Choosing N-representability conditions beyond P, Q and G: one C=C bond and one C–C π bond of [3]dendralene with its C3–C4 bond stretched to 1.55 Å

[3]dendralene (C₆H₈, SMILES C=CC(=C)C=C, with its heavy atoms numbered from the left), with its C3–C4 bond stretched from 1.34 to 1.55 Å. Bond lengths in Å: C1–C2 1.33. We keep 6 electrons in 6 localized RHF/6-31G orbitals, and freeze the other 38. Filled in the mean field: 1 = σ(C3–C4), 2 = π(C1–C2), 3 = π(C3–C4). Empty: 4 = π*(C3–C4), 5 = π*(C1–C2), 6 = σ*(C3–C4).

H = Σ h_pq E_pq + ½ Σ (pq|rs)(E_pq E_rs − δ_qr E_ps), where E_pq = a_p†a_q + b_p†b_q, and a and b annihilate up and down electrons. Our bounds are for this finite model, defined by these rounded integrals, with h_pq = h_qp, (pq|rs) = (qp|rs) = (rs|pq) and all others zero. Repulsion integrals under 8 were replaced by their mean field. All energies are in millihartree.
h11 = −2701, h22 = −1675, h33 = −2030, h44 = −1862, h55 = −1382, h66 = −1816, h12 = −19, h15 = −36, h16 = −59, h23 = −87, h24 = −81, h25 = 159, h26 = −21, h34 = −84, h35 = −59, h45 = 46, h56 = 31
(11|11) = 676, (11|22) = 214, (11|33) = 460, (11|44) = 477, (11|55) = 224, (11|66) = 632, (22|22) = 441, (22|33) = 210, (22|44) = 225, (22|55) = 456, (22|66) = 217, (33|33) = 406, (33|44) = 425, (33|55) = 216, (33|66) = 456, (44|44) = 469, (44|55) = 232, (44|66) = 494, (55|55) = 494, (55|66) = 226, (66|66) = 638
(13|13) = 51, (14|14) = 23, (16|16) = 155, (24|24) = 12, (25|25) = 135, (34|34) = 133, (35|35) = 12, (36|36) = 24, (45|45) = 10, (46|46) = 37
(11|15) = 18, (11|23) = 11, (11|24) = 37, (11|25) = −43, (11|26) = 10, (11|35) = 42, (22|16) = 29, (22|24) = −36, (22|34) = 42, (22|35) = −35, (22|45) = 13, (33|15) = 9, (33|23) = 9, (33|24) = 32, (33|25) = −37, (33|35) = 33, (44|15) = 9, (44|16) = 19, (44|23) = 14, (44|24) = 35, (44|25) = −42, (44|34) = 21, (44|35) = 34, (44|45) = 9, (55|15) = −8, (55|16) = 31, (55|24) = −39, (55|34) = 42, (55|35) = −38, (55|45) = 15, (66|15) = 16, (66|16) = 8, (66|23) = 12, (66|24) = 39, (66|25) = −43, (66|26) = 11, (66|35) = 42
(13|15) = 9, (13|46) = 39, (14|36) = 23, (16|23) = 17, (16|34) = 110, (16|45) = 22, (23|25) = −21, (23|34) = 21, (24|35) = 10, (25|45) = −24, (34|35) = −8, (34|45) = 25

How cheaply can we bound the energy E of the lowest singlet to within 0.3? The variational 2-RDM (two-electron reduced density matrix) lower bound, or bootstrap, is a semidefinite program. Its unknowns are the one- and two-body moments (expectation values), and it minimizes ⟨H⟩ under conditions that the true state meets. The moments that it finds, the minimizer, need not be those of any state. They can be taken real, and averaged over spin rotations. We start with the sum rules ⟨N⟩ = 6, ⟨E_pq N⟩ = 6⟨E_pq⟩ and ⟨S²⟩ = 0, and with ⟨O†O⟩ ≥ 0 for every O that removes two electrons (the P condition), adds two (Q) or moves one (G). At each step we try further conditions, going on to larger ones, up to a limit, if none gains much. We shortlist them by their results, and from that list keep the cheapest that meets the target, or else the cheapest that gains at least two thirds as much as the best.

For orbital 1, say, α1 = a1†a1, β1 = b1†b1, α1′ = 1 − α1, n1 = E11, m1 = 2 − n1, S1 is its spin, and z1, s1 and d1 project on zero, single and double occupation. A configuration lists the number of electrons in each orbital. The upper bound comes from a trial state, here the lowest singlet eigenvector, at −7946.758. Its main configurations, with their weights rounded down, are 222000 89.6%, 220200 3.9%, 202020 3.5%, 121101 1.2%, 022002 0.53%, 220110 0.24%. Numbers are computed in floating point unless they are called proved. Proved bounds are rounded outwards. Unproved energies and gains can be off by 1 in their last digit, as we round them so that they add up. Working uses the printed numbers, an expectation value given without working uses the unrounded moments, and a 0 may be a small number rounded.

Step 1. P, Q and G give −7951.275, which leaves a gap of 4.517. We show a few of the moments, rounded, in units of 10⁻⁵. We mostly pick ones that differ a lot from the trial state's, or that a test below depends on.
moment | meaning | trial state | minimizer
z1 | σ(C3–C4) empty | 652 | 818
m1m2 | holes in σ(C3–C4) times holes in π(C1–C2) | 213 | 2498
m1n4 | holes in σ(C3–C4) times electrons in π*(C3–C4) | 1652 | 2085
m1n5 | holes in σ(C3–C4) times electrons in π*(C1–C2) | 223 | 2550
m1n6 | holes in σ(C3–C4) times electrons in σ*(C3–C4) | 3813 | 4472
S1·S4 | spin correlation of σ(C3–C4) and π*(C3–C4) | 317 | 449
E41E63 | electrons from σ(C3–C4) to π*(C3–C4) and from π(C3–C4) to σ*(C3–C4) | 538 | −1187
Against the trial state, the minimizer changes the terms of H that move no electrons by +7.11. Among the others, it saves most on moving two electrons from σ(C3–C4) and π(C3–C4) to π*(C3–C4) and σ*(C3–C4) (−3.78), then a pair from σ(C3–C4) to σ*(C3–C4) (−1.66), then two electrons from π(C1–C2) and π(C3–C4) to π*(C3–C4) and π*(C1–C2) (−1.35).
With K = n4 + n5 + n6 electrons excited, ⟨K(K − 1)⟩/⟨K⟩ would be 1 for double excitations alone. It is 1.11 in the trial state and 1.53 in the minimizer, whose excitations come in larger bunches.

Erdahl's T1 condition is ⟨O†O + OO†⟩ ≥ 0 for any sum O of products of three annihilators. The three-body terms cancel. T2 is like T1, but for products of a creator followed by two annihilators. The negative eigenvalues of the whole T1 matrix, over spin orbitals, add up to −14256 in those units, with most weight on products of the orbitals 235 (10%), 245 (9%), 146 (6%) and 234 (5%). Those of T2 add up to −71236, led by 3†25 (4%), 4†25 (4%), 5†25 (3%) and 3†34 (3%).

To find the numbered tests, we scan thousands of simple inequalities at the minimizer, and pick a few that it breaks, favouring short ones with a large estimated gain. For contrast, we sometimes add one that it meets.

(1) An odd number of electrons in σ(C3–C4), π*(C3–C4) and σ*(C3–C4) leaves a net spin. With Y = m1 − n4 − n6 + 1 and T = S1 + S4 + S6, Y + 2Tz is odd, so its square is at least 1, and averaging over rotations gives 3Y² + 4T² ≥ 3.
⟨Y²⟩ = ⟨1 + 3 m1 − n4 − n6 + 2 z1 + 2 d4 + 2 d6 − 2 m1n4 − 2 m1n6 + 2 n4n6⟩ = 100000 + 3(2873) − 11333 − 2848 + 2(818) + 2(4539) + 2(811) − 2(2085) − 2(4472) + 2(1999) = 97658
⟨T²⟩ = ⟨¾ s1 + ¾ s4 + ¾ s6 + 2 S1·S4 + 2 S1·S6 + 2 S4·S6⟩ = ¾(1238) + ¾(2254) + ¾(1226) + 2(449) + 2(−717) + 2(−819) = 1364.5
⟨3Y² + 4T² − 3⟩ = 3(97658) + 4(1364.5) − 300000 = −1568, which is impossible. The trial state gives 88.

(2) The spin of π*(C3–C4) can couple to σ(C3–C4) only while that holds one electron, and S1·S4 is −¾ in a singlet and ¼ in a triplet. So S1·S4 ≤ ¼ s1.
⟨¼ s1 − S1·S4⟩ = ¼(1238) − 449 = −139.5, which is impossible. The trial state gives 4.8.

(3) Let T = S2 + S4 + S5, the spin of π(C1–C2), π*(C3–C4) and π*(C1–C2), and X = s4 − s2 − s5. If just 4 is singly occupied, X = 1 and a spin is left over, so T² ≥ ¾. Otherwise X ≤ 0. So T² ≥ ¾X.
⟨T² − ¾X⟩ = ⟨(3/2) s2 + (3/2) s5 + 2 S2·S4 + 2 S2·S5 + 2 S4·S5⟩ = (3/2)(423) + (3/2)(669) + 2(−427) + 2(93) + 2(−447) = 76, so it holds. The trial state gives 565.

Braces limit O to some orbitals. Three sets in braces give the orbitals for each of O's three factors. Doublet or quartet limits O to that spin. We can ask that a few orbitals have a positive reduced density matrix, with only the electron numbers and spins that the other orbitals can complete. Its higher moments are new unknowns, shared with any other condition on those orbitals.
A condition's cost is its number of Lagrange multipliers: one for an equation or inequality, and r(r + 1)/2 for each spin block with r rows, which makes 2034 for P, Q and G. Its least eigenvalue is that of its matrix at the current minimizer, in the moments' units, with a row for each distinct product of operators. Its gain is the rise in the bound when we add it and solve again. A density matrix has a row for each allowed state. Higher moments are chosen to make the least eigenvalue as large as possible, even where kept conditions share them.
To search for good orbitals for a type of condition, we estimate the gains of many choices, solve with up to three of the most promising, and list the best. Other candidates may just take the orbitals of a numbered test. In all we solve with 14 conditions, and list 7.
condition | cost | least eigenvalue | gain
(1) alone | 1 | – | 0.042
quartet T1 on {2,3,4,5} | 10 | −92 | 0.368
density matrix of {1,4} | 15 | −70 | 0.057
(1) for every choice of orbitals | 20 | – | 0.259
T2 on {2,4} | 39 | −75 | 0.016
T1 on {2}{2,4,5}{3,4,5} | 72 | −377 | 0.751
doublet T1 on {2,3}{2,5}{2,3,4} | 91 | −438 | 0.412
We keep T1 on {2}{2,4,5}{3,4,5}, and the gap falls to 3.766.

Step 2. The unit is now 10⁻⁴.
moment | meaning | trial state | minimizer
d6 | σ*(C3–C4) doubly occupied | 66 | 89
m1m2 | holes in σ(C3–C4) times holes in π(C1–C2) | 21 | 217
m2n6 | holes in π(C1–C2) times electrons in σ*(C3–C4) | 23 | 227
S3·S6 | spin correlation of π(C3–C4) and σ*(C3–C4) | 31 | 47
E61E43 | electrons from σ(C3–C4) to σ*(C3–C4) and from π(C3–C4) to π*(C3–C4) | −1961 | −2083
⟨K(K − 1)⟩/⟨K⟩ is 1.50, against 1.11 in the trial state.

The negative eigenvalues of T1 add up to −1253, led by 245 (11%), 134 (8%), 346 (8%) and 146 (6%). Those of T2 add up to −6026, led by 4†34 (4%), 3†25 (4%), 3†34 (3%) and 5†25 (3%).

(4) W = S1·S6 − 3 S3·S6 vanishes unless σ*(C3–C4) has an unpaired electron. If only orbital 1 has one too, W ≥ −¾, and if only 3 has, W ≥ −¾. If both have, W is −½ in the quartet and ½ ± ½√13 in the doublets. So, rounding down, W ≥ −(11/8) s6.
⟨(11/8) s6 + S1·S6 − 3 S3·S6⟩ = (11/8)(108) + (−71) − 3(47) = −63.5, which is impossible. The trial state gives 16.6. Mixing in 63.5/80.1 ≈ 79% of the trial state would repair it, so alone it can close at most that much of the gap.

(5) The spin of σ*(C3–C4) can't pair fully with σ(C3–C4) and π*(C3–C4) at once. They have spin j ≤ 1, and its product with a spin ½ is at least −(j + 1)/2. So S6·(S1 + S4) ≥ −s6.
⟨s6 + S1·S6 + S4·S6⟩ = 108 + (−71) + (−63) = −26, which is impossible. The trial state gives 1.7.

T2′ extends T2 by letting each of its two squares add its own single annihilators, on any of the same orbitals, to O.
We solve with 21 conditions, and list 12.
condition | cost | least eigenvalue | gain
(4) alone | 1 | – | 0.091
(5) alone | 1 | – | 0.074
quartet T1 on {2,3,4,5} | 10 | −6.1 | 0.034
T1 on {1}{6}{3,4,5} | 27 | −24 | 0.167
T2 on {1,4} | 39 | −11 | 0.015
(5) for every choice of orbitals | 60 | – | 0.200
doublet T1 on {2,3}{2,5}{2,3,4} | 91 | −50 | 0.338
density matrix of {1,3,6} | 105 | −2.6 | 0.478
doublet T1 on {6}{1,3,4}{1,3,5} | 105 | −25 | 0.279
density matrices of {1,3,6} and {1,4,6} | 210 | −2.6 | 0.622
T1 on {1,3,4,6} | 220 | −25 | 0.798
T2′ on {4,6}†{6}{1,3,5} | 274 | −19 | 0.370
The last addition has cut the gain of quartet T1 on {2,3,4,5} from 0.368 to 0.034. We keep the density matrices of {1,3,6} and {1,4,6}, and the gap falls to 3.144.

Step 3.
moment | meaning | trial state | minimizer
m1n6 | holes in σ(C3–C4) times electrons in σ*(C3–C4) | 381 | 437
m2n6 | holes in π(C1–C2) times electrons in σ*(C3–C4) | 23 | 224
n4n6 | electrons in π*(C3–C4) times electrons in σ*(C3–C4) | 157 | 187
n5n6 | electrons in π*(C1–C2) times electrons in σ*(C3–C4) | 22 | 219
E61² | a pair from σ(C3–C4) to σ*(C3–C4) | −1560 | −1706
⟨K(K − 1)⟩/⟨K⟩ is 1.42, against 1.11 in the trial state.

The negative eigenvalues of T1 add up to −1109, led by 245 (12%), 345 (9%), 346 (7%) and 136 (7%). Those of T2 add up to −4963, led by 4†34 (4%), 3†25 (4%), 5†25 (3%) and 3†34 (3%).

(6) This tests the amplitude for moving two electrons from π(C3–C4) and π*(C3–C4) to σ(C3–C4) and σ*(C3–C4) with the T2 operators u = b4†a1a6 and v = b6†a3a6, writing (u,v) for ⟨u†v + vu†⟩.
(u,u) = ⟨α1β4′α6 + α1′β4α6′⟩ = ⟨½ n6 + ¼ m1n4 − ¼ m1n6 − ¼ n4n6 + ⅓ S1·S4 + ⅓ S1·S6 + ⅓ S4·S6⟩ = ½(288) + ¼(195) − ¼(437) − ¼(187) + ⅓(29) + ⅓(−71) + ⅓(−50) ≈ 6.1
(v,v) = ⟨α3α6β6′ + α3′α6′β6⟩ = ⟨½ n6 − d6 + ⅔ S3·S6⟩ = ½(288) − 82 + ⅔(29) ≈ 81
(u,v) = ⟨−a1†b6†b4a3⟩ = ⟨−⅓ E13E64 − ⅙ E63E14⟩ = −⅓(−82) − ⅙(−33) ≈ 33
For O = 3u − v, (O,O) = 9(6.1) + 81 − 6(33) ≈ −62, which is impossible. The trial state gives 14.2. So alone it can close at most 62/76.2 ≈ 81% of the gap.

We solve with 27 conditions, and list 12.
condition | cost | least eigenvalue | gain
(6) alone | 1 | – | 0.192
T2 on {1,2} | 39 | 15 | 0.000
T2 on {4,6}†{6}{1,3} | 46 | −6.3 | 0.218
quartet T1 on {1,2,3,4,6} | 55 | −19 | 0.086
density matrix of {2,3,5} | 105 | −1.2 | 0.216
T1 on {2,3,5}{2,3,5}{3,4,5} | 163 | −48 | 0.531
T1 on {1,3,4,6} | 220 | −22 | 0.413
T1 on {2,3,4,5} | 220 | −48 | 0.642
doublet T2 on {3,4,5}†{2,5}{3,5} | 231 | −13 | 0.110
density matrices of {2,3,4}, {2,3,5} and {3,4,5} | 315 | −1.8 | 0.382
T1 on {1,6}{1,3,4,6}{3,4,5,6} | 510 | −30 | 0.761
T2 on {2,4,5}†{4,5}{2,3,4} | 681 | −26 | 0.333
We keep T1 on {2,3,5}{2,3,5}{3,4,5}, and the gap falls to 2.613.

Step 4.
moment | meaning | trial state | minimizer
m1m2 | holes in σ(C3–C4) times holes in π(C1–C2) | 21 | 235
m1n5 | holes in σ(C3–C4) times electrons in π*(C1–C2) | 22 | 240
m1n6 | holes in σ(C3–C4) times electrons in σ*(C3–C4) | 381 | 434
E61² | a pair from σ(C3–C4) to σ*(C3–C4) | −1560 | −1699
E63E14 | electrons from π(C3–C4) to σ*(C3–C4) and from π*(C3–C4) to σ(C3–C4) | −2 | −29
Against the trial state, the minimizer changes the terms of H that move no electrons by +5.27. Among the others, it saves most on moving a pair from σ(C3–C4) to σ*(C3–C4) (−2.16), then a pair from π(C3–C4) to π*(C3–C4) (−1.74), then two electrons from σ(C3–C4) and π(C3–C4) to π*(C3–C4) and σ*(C3–C4) (−1.35).
⟨K(K − 1)⟩/⟨K⟩ is 1.34, against 1.11 in the trial state.

The negative eigenvalues of T1 add up to −923, led by 346 (8%), 145 (7%), 236 (7%) and 125 (7%). Those of T2 add up to −3907, led by 5†25 (3%), 4†16 (3%), 1†34 (3%) and 3†16 (3%).

(7) This tests the amplitude for moving two electrons from π(C3–C4) and π*(C3–C4) to σ(C3–C4) and σ*(C3–C4) with the T2′ operators u = E41a6, v = E63a6, w = m1a3 and x = E61a4.
(u,u) = ⟨n6 + ½ m1n4 − ½ m1n6 − ½ n4n6 − 2 S1·S4⟩ = 17
(v,v) = ⟨n6 − d6 − 2 S3·S6⟩ = 146
(w,w) = ⟨m1 + 2 z1⟩ = 448
(x,x) = ⟨n4 − ½ m1n4 + ½ m1n6 − ½ n4n6 − 2 S1·S6⟩ = 1266
(u,v) = ⟨E63E14⟩ = −29
(u,w) = ⟨½ E63E14⟩ = −14
(u,x) = ⟨−½ E64²⟩ = −55
(v,w) = ⟨−½ m1n6⟩ = −217
(v,x) = ⟨½ E31E64⟩ = −279
(w,x) = ⟨½ E61E34⟩ = 296
For O = 6u + 5v + 2w + x, (O,O) = 36(17) + 25(146) + 4(448) + 1266 + 60(−29) + 24(−14) + 12(−55) + 20(−217) + 10(−279) + 4(296) = −1362, which is impossible. The trial state gives 401. So alone it can close at most 1362/1763 ≈ 77% of the gap.

(8) This tests the amplitude for moving two electrons from π(C3–C4) and π*(C3–C4) to σ(C3–C4) and σ*(C3–C4) with the T2 operators u = b3†a1a6 and v = b1†a1a4.
(u,u) = ⟨α1β3′α6 + α1′β3α6′⟩ = ⟨½ m1 − ¼ m1m3 − ¼ m1n6 + ¼ m3n6 + ⅓ S1·S3 + ⅓ S1·S6 + ⅓ S3·S6⟩ = ½(287) − ¼(184) − ¼(434) + ¼(196) + ⅓(−52) + ⅓(−72) + ⅓(30) ≈ 6.7
(v,v) = ⟨α1β1′α4 + α1′β1α4′⟩ = ⟨½ m1 − z1 + ⅔ S1·S4⟩ = ½(287) − 81 + ⅔(30) = 82.5
(u,v) = ⟨−a6†b1†b3a4⟩ = ⟨−⅓ E13E64 − ⅙ E63E14⟩ = −⅓(−88) − ⅙(−29) ≈ 34
For O = 3u − v, (O,O) = 9(6.7) + 82.5 − 6(34) ≈ −61, which is impossible. The trial state gives 11.5. So alone it can close at most 61/72.5 ≈ 84% of the gap.

We solve with 21 conditions, and list 11.
condition | cost | least eigenvalue | gain
(7) alone | 1 | – | 0.066
(8) alone | 1 | – | 0.183
(7) with any coefficients | 10 | −21 | 0.068
T2 on {1,3}†{1}{4,6} | 46 | −6.6 | 0.193
T1 on {1,3}{1,3}{1,2,4,5,6} | 181 | −17 | 0.328
quartet T1 | 210 | −20 | 0.177
quartet T2 on {1,3,4,6}†{1,6}{3,4,5,6} | 406 | −16 | 0.514
T2 on {1,2,6} | 423 | −7.4 | 0.011
T2′ on {1,5,6} | 606 | −6.4 | 0.017
doublet T2 on {1,3,4}†{1,6}{1,3,4,6} | 666 | −14 | 0.326
T1 on {1,3,4,5,6} | 875 | −27 | 0.917
We keep T1 on {1,3,4,5,6}, and the gap falls to 1.696.

Step 5.
moment | meaning | trial state | minimizer
m1n5 | holes in σ(C3–C4) times electrons in π*(C1–C2) | 22 | 198
m1n6 | holes in σ(C3–C4) times electrons in σ*(C3–C4) | 381 | 404
m2n6 | holes in π(C1–C2) times electrons in σ*(C3–C4) | 23 | 197
S1·S6 | spin correlation of σ(C3–C4) and σ*(C3–C4) | −67 | −76
E61E43 | electrons from σ(C3–C4) to σ*(C3–C4) and from π(C3–C4) to π*(C3–C4) | −1961 | −2085
⟨K(K − 1)⟩/⟨K⟩ is 1.29, against 1.11 in the trial state.

The negative eigenvalues of T1 add up to −494, led by 256 (8%), 125 (8%), 346 (8%) and 236 (7%). Those of T2 add up to −2211, led by 5†25 (4%), 2†23 (3%), 3†25 (3%) and 2†25 (3%).

(9) This tests the amplitude for moving two electrons from π(C3–C4) and π*(C3–C4) to σ(C3–C4) and σ*(C3–C4) with the T2 operators u = b3†a1a6, v = b1†a1a4 and w = b3†a2a6.
(u,u) = ⟨α1β3′α6 + α1′β3α6′⟩ = ⟨½ m1 − ¼ m1m3 − ¼ m1n6 + ¼ m3n6 + ⅓ S1·S3 + ⅓ S1·S6 + ⅓ S3·S6⟩ = 5
(v,v) = ⟨α1β1′α4 + α1′β1α4′⟩ = ⟨½ m1 − z1 + ⅔ S1·S4⟩ = 93
(w,w) = ⟨α2β3′α6 + α2′β3α6′⟩ = ⟨½ m2 − ¼ m2m3 − ¼ m2n6 + ¼ m3n6 + ⅓ S2·S3 + ⅓ S2·S6 + ⅓ S3·S6⟩ = 391
(u,v) = ⟨−a6†b1†b3a4⟩ = ⟨−⅓ E13E64 − ⅙ E63E14⟩ = 22
(u,w) = ⟨−a2†a1 + a2†a1β3′ + a2†a1α6⟩ = ⟨−½ E21 + ⅓ E21m3 + ⅙ E21n6 − ⅙ E23E31 − ⅙ E61E26⟩ = −29
(v,w) = 0
For O = 20u − 5v + w, (O,O) = 400(5) + 25(93) + 391 − 200(22) + 40(−29) − 10(0) = −844, which is impossible. The trial state gives 353.

We solve with 14 conditions, and list 10.
condition | cost | least eigenvalue | gain
(9) with any coefficients | 6 | −2.2 | 0.038
T2 on {1,3}†{1,2}{4,6} | 172 | −2.4 | 0.041
quartet T1 | 210 | −15 | 0.086
quartet T2 on {1,3,4,6}†{1,6}{3,4,5,6} | 406 | −1.0 | 0.032
T2 on {2,3,4} | 423 | −1.0 | 0.001
T1 on {1,2}{1,4,5,6}{2,3,4,6} | 1126 | −18 | 0.138
doublet T1 on {1,3,4}{1,2,4,6}{1,2,3,4,5} | 1540 | −19 | 0.401
quartet T2 on {2,3,4,5}†{1,3,4,5,6}{2,3,4,5,6} | 1830 | −20 | 0.502
T2 on {2,3,4,5} | 2380 | −10 | 0.227
all of T1 | 2695 | −26 | 0.644
We keep quartet T2 on {2,3,4,5}†{1,3,4,5,6}{2,3,4,5,6}, and the gap falls to 1.194.

Step 6.
moment | meaning | trial state | minimizer
m1m2 | holes in σ(C3–C4) times holes in π(C1–C2) | 21 | 118
m1n5 | holes in σ(C3–C4) times electrons in π*(C1–C2) | 22 | 122
n5n6 | electrons in π*(C1–C2) times electrons in σ*(C3–C4) | 22 | 115
E61² | a pair from σ(C3–C4) to σ*(C3–C4) | −1560 | −1595
E61E43 | electrons from σ(C3–C4) to σ*(C3–C4) and from π(C3–C4) to π*(C3–C4) | −1961 | −2069

The negative eigenvalues of T1 add up to −54, led by 125 (10%), 255 (10%), 146 (7%) and 136 (6%). Those of T2 add up to −378, led by 5†25 (6%), 4†34 (6%), 3†34 (4%) and 6†16 (4%).

Three-positivity is ⟨O†O⟩ ≥ 0 for every O with terms of degree one and three, with the three-body moments as new unknowns.
We solve with 13 conditions, and list 8.
condition | cost | least eigenvalue | gain
density matrix of {1,3,4,6} | 860 | −0.19 | 0.204
three-positivity on {1,2,3} | 1094 | 4.7 | 0.000
doublet T2 on {1,2,3,4}†{1,6}{1,2,3,6} | 1176 | −1.7 | 0.004
density matrices of {1,3,4,6} and {2,3,4,5} | 1720 | −0.25 | 0.432
all of T1 | 2695 | −5.3 | 0.210
quartet T2 | 4095 | −3.7 | 0.093
three-positivity on {1,3,4,6} | 5732 | −2.9 | 0.133
T2′ on {1,3,4,5,6}†{1,3,4,6}{1,2,3,4,5} | 16513 | −17 | 0.733
We keep T2′ on {1,3,4,5,6}†{1,3,4,6}{1,2,3,4,5}, and the gap falls to 0.461.

We stop here, as the conditions have grown too costly.

These six additions cost 19663, and fall short of the target. Leaving out each addition in turn would lose 0.000, 0.000, 0.048, 0.002, 0.054 and 0.733. For comparison, P, Q and G would leave 1.052 with all of T1 at a cost of 2695, or 0.170 with all of T2′ at a cost of 30201.

For the conditions that we kept, the Lagrange multipliers write H as a constant plus terms with nonnegative expectation values (a sum-of-squares certificate, too long to print). Rounding them and the trial state, checking in exact arithmetic and rounding the result outwards proves −7947.220 ≤ E ≤ −7946.758.
Evaluating the certificate in the trial state shows where the remaining gap is, rounded so as to add up: 0.010 in P, 0.026 in Q, 0.172 in G, 0.002 in the density matrices of {1,3,6} and {1,4,6}, 0.031 in T1 on {2,3,5}{2,3,5}{3,4,5}, 0.004 in T1 on {1,3,4,5,6}, 0.032 in quartet T2 on {2,3,4,5}†{1,3,4,5,6}{2,3,4,5,6} and 0.184 in T2′ on {1,3,4,5,6}†{1,3,4,6}{1,2,3,4,5}. The other condition has under 0.001.